The 2⁺ sectors of a biexciton of mass ratio 5

Two holes (1, 2) of charge +1 and mass 5 and two electrons (3, 4) of charge −1 and mass 1 move in continuous three-dimensional space, with H = Σ pᵢ²/2mᵢ + Σᵢ<ⱼ qᵢqⱼ/rᵢⱼ, ħ = 1 and zero total momentum. The orbital function has L = 2 and even parity. A sector is named by its signs under exchange of the holes and of the electrons, +1 for a spin singlet and −1 for a triplet. Where does each sector's continuum start, and can levels be proved to lie below it?

Bounds are rounded outwards (lower ones down, upper ones up). Binding energies and percentages come from the printed trial energies and the exact thresholds, and are rounded down.

A trial energy proves binding if it's below the lowest breakup that the sector's symmetry allows. An exciton has the reduced mass 5/6, levels at (−5/12)/n², and ⟨r⟩ = 1.80 in 1s. Two 1s excitons need a relative angular momentum ℓ = 2. Exchanging both the holes and the electrons swaps them, so the product of the signs must be (−1)^ℓ = +1. Excitons in different states can be combined with any signs. A verified local energy (Barta) puts the trion with two holes above −0.4525 and that with two electrons above −0.4390, which is higher than any threshold below.

The trial functions are sums of 1, 4, 12, 35, 100 and 300 correlated Gaussians times a traceless symmetric product of two vectors, projected on each sector, optimized under a growing cap on their widths and evaluated in ball arithmetic. A last basis of 450 is optimized for four levels. Mean distances are uncertified.

Sector (+1, +1): the signs' product is +1, and the threshold is 1s + 1s, at (−5/12)(1 + 1) = −5/6 ≈ −0.83333.
Upper bounds: −0.74415, −0.82261, −0.83021, −0.83251, −0.83316, −0.83324 (60 s).
Four Ritz values: −0.83329, −0.83322, −0.83312, −0.83294.
The best, −0.83329, isn't below the threshold, which neither proves nor excludes binding.

Sector (+1, −1): the signs' product is −1, and the threshold is 1s + 2s, at (−5/12)(1 + 1/4) = −25/48 ≈ −0.52083.
Upper bounds: −0.45717, −0.51846, −0.52028, −0.52065, −0.52073, −0.52081 (37 s).
Four Ritz values: −0.52082, −0.52081, −0.52078, −0.52074.
The best, −0.52082, isn't below the threshold, which neither proves nor excludes binding.

Sector (−1, +1): the signs' product is −1, and the threshold is 1s + 2s, at (−5/12)(1 + 1/4) = −25/48 ≈ −0.52083.
Upper bounds: −0.46744, −0.52775, −0.54270, −0.54628, −0.54671, −0.54674 (64 s).
Four Ritz values: −0.54674, −0.52079, −0.52076, −0.52072.
At least one level is bound, by at least 0.0259. The lowest trial energy is 4.97% below the threshold. Its lowest trial state has ⟨r⟩ = 6.20 (hole–hole), 4.75 (hole–electron) and 5.04 (electron–electron).

Sector (−1, −1): the signs' product is +1, and the threshold is 1s + 1s, at (−5/12)(1 + 1) = −5/6 ≈ −0.83333.
Upper bounds: −0.74406, −0.82261, −0.83011, −0.83245, −0.83316, −0.83324 (33 s).
Four Ritz values: −0.83328, −0.83322, −0.83311, −0.83292.
The best, −0.83328, isn't below the threshold, which neither proves nor excludes binding.

The trial energy for (−1, +1) lies above two 1s excitons, at −5/6, and would prove nothing without the symmetry argument.